The 4sσ level of ClLi¹⁹⁺ at R = 0.3 bohr

An electron in ℝ³ has H = −½Δ − 17/r_A − 3/r_B in atomic units, with A and B fixed 0.3 apart. In ξ = (r_A+r_B)/0.3 and η = (r_B−r_A)/0.3, 4sσ has axial angular momentum m = 0, 3 nodes in ξ and no node in η. We enclose the 4sσ eigenvalue E.

Bounds are rounded outwards (lower ones down, upper ones up). Gaps and percentages come from the printed numbers, unless stated otherwise.

At R = 0 the level is the 4s state of charge 20, at −25/2. At large R, 4sσ becomes A's n = 4 parabolic state with n₁ = 3, n₂ = 0, at −289/32.

With E = −(200/9)p², 2r_Ar_B(H−E) splits into
X = −∂(ξ²−1)∂ + p²(ξ²−1) − 6ξ on ξ > 1 and Y = −∂(1−η²)∂ + p²(1−η²) − 4.2η on |η| < 1.
Let α be X's fourth eigenvalue, and β Y's lowest. Both grow with p, and they cancel at the p of 4sσ. So any p and λ with α ≥ λ ≥ −β prove E ≥ −(200/9)p², and the reverse inequalities prove the reverse.

For a lower bound take p = 0.77 and λ = 2, and put ν = 6/2p = 300/77 and x = 1.54(ξ−1). Expand in Laguerre functions, f = e^(−x/2) Σ cₖLₖ(x). X is the diagonal 3.08(k+1/2) − ν(ν−1) − 6, plus D†D with D = x d/dx + x/2 − 223/77. D†D is a sum of squares that link neighbouring k. Dropping the squares that reach k ≥ 6 can only lower X − 2. It leaves a diagonal tail ≥ 0.736 and this form, exact in the proof and rounded here:
−17.74c₀² − 14.66c₁² − 11.58c₂² − 8.504c₃² − 5.424c₄² − 2.344c₅² + (2.896c₀ + c₁)² + (1.896c₁ + 2c₂)² + (0.8961c₂ + 3c₃)² + (−0.1039c₃ + 4c₄)² + (−1.104c₄ + 5c₅)².
Gaussian elimination, here and below on the exact form, gives the pivots −9.36 (c₀), −9.17 (c₁), −5.21 (c₂), 1.89 (c₃), 11.7 (c₄), 20.1 (c₅). Each negative one counts an eigenvalue under λ, and with 3 negative pivots, α ≥ 2.

On series Σ (2l+1)uₗPₗ(η) of Legendre polynomials, Y + 2 has the form Σ [(2l+1)(l²+l−2.2)uₗ² + 4.2(l+1)(uₗ−uₗ₊₁)² + 0.5929(l+1)(l+2)(uₗ−uₗ₊₂)²/(2l+3)]. Dropping the squares that reach l ≥ 4 leaves a tail ≥ 17.8 and this symmetric 4×4 band matrix:
l | diagonal | to l+1 | to l+2 | pivot
0 | 2.395 | −4.2 | −0.3953 | 2.40
1 | 12.71 | −8.4 | −0.7115 | 5.35
2 | 40.40 | −12.6 | – | 24.9
3 | 81.91 | – | – | 74.1
With no negative pivot, β ≥ −2 and E ≥ −(200/9)(0.77)² ≥ −13.2.

For an upper bound keep every square, but set the coefficients with k ≥ 6 or l ≥ 4 to zero, which can only raise α and β. At p = 0.715, λ = 1.58 and ν = 600/143, X − 1.58 gives
−19.56c₀² − 16.70c₁² − 13.84c₂² − 10.98c₃² − 8.119c₄² − 5.259c₅² + (3.196c₀ + c₁)² + (2.196c₁ + 2c₂)² + (1.196c₂ + 3c₃)² + (0.1958c₃ + 4c₄)² + (−0.8042c₄ + 5c₅)² + (−1.804c₅)²,
with pivots −9.35 (c₀), −9.78 (c₁), −6.44 (c₂), 0.0584 (c₃), −1.98 (c₄), 31.2 (c₅), so α < 1.58. Y + 1.58 gives Σ [(2l+1)(l²+l−2.62)uₗ² + 4.2(l+1)(uₗ−uₗ₊₁)² + 0.511225(l+1)(l+2)(uₗ−uₗ₊₂)²/(2l+3)], which is about −6.2 at (u₀, u₁, u₂, u₃) = (33, 15, 4, 1). So β < −1.58 and E < −11.3.

Keeping N Laguerre and L Legendre terms, and tuning p, gives these bounds on E. The spreads are the distances between the two bounds on α, and on β, at the true p.
N | L | α spread | β spread | lower | upper | gap/(−E) | time
0 | 0 | – | – | −26.0 | none | – | 7 ms
5 | 2 | 5 | 2 | −15.4 | −11.1 | 38% | 8 ms
6 | 4 | 2 | 0.01 | −12.6 | −11.3 | 11% | 10 ms
8 | 4 | 5×10⁻⁵ | 0.01 | −11.3940 | −11.3847 | 0.082% | 10 ms
8 | 6 | 5×10⁻⁵ | 4×10⁻⁶ | −11.385190 | −11.385141 | 0.00043% | 9 ms
10 | 6 | 5×10⁻⁶ | 4×10⁻⁶ | −11.3851854 | −11.3851777 | 6.8×10⁻⁵% | 10 ms
13 | 8 | 2×10⁻⁷ | 2×10⁻¹⁰ | −11.38518115 | −11.38518095 | 1.8×10⁻⁶% | 8 ms
The first row, with no squares, solves 14p + 3/p − 9/p² = 10.2. With long cuts but one whole group of squares omitted, the bound is −21.4 without D†D (88% too low), −13.5 without 4.2(1−η) (19% too low) and −11.60 without p²(1−η²) (1.9% too low).

Uncertified, the eigenfunctions of X and Y for 4sσ have ⟨ξ⟩ = 3.852, ⟨ξ²⟩ = 26.59, ⟨η⟩ = 0.666 and ⟨η²⟩ = 0.538. So ⟨1/r_A⟩ = (20/3)(3.852 + 0.666)/(26.59 − 0.538) = 1.16, ⟨1/r_B⟩ = (20/3)(3.852 − 0.666)/(26.59 − 0.538) = 0.815. Their unrounded values give ⟨−½Δ⟩ = 10.7 and, by the virial theorem, dE/dR = 2.2.

Going through the united atom's n = 4 shell, cuts that reach a gap of 0.01% before rounding give:
level | ξ, η nodes | p | N | L | E
4sσ | 3, 0 | 0.72 | 7 | 5 | [−11.386, −11.385]
4pσ | 2, 1 | 0.75 | 5 | 6 | [−12.501, −12.500]
4pπ | 2, 0 | 0.73 | 6 | 5 | [−11.776, −11.774]
4dσ | 1, 2 | 0.77 | 4 | 7 | [−13.210, −13.208]
4dπ | 1, 1 | 0.75 | 5 | 5 | [−12.554, −12.551]
4dδ | 1, 0 | 0.74 | 4 | 4 | [−12.110, −12.108]
4fσ | 0, 3 | 0.76 | 4 | 7 | [−12.700, −12.698]
4fπ | 0, 2 | 0.75 | 4 | 6 | [−12.634, −12.633]
4fδ | 0, 1 | 0.75 | 3 | 5 | [−12.483, −12.482]
4fφ | 0, 0 | 0.74 | 3 | 4 | [−12.298, −12.296]
This proves 4dσ < 4fσ < 4fπ < 4dπ < 4pσ < 4fδ < 4fφ < 4dδ < 4pπ < 4sσ.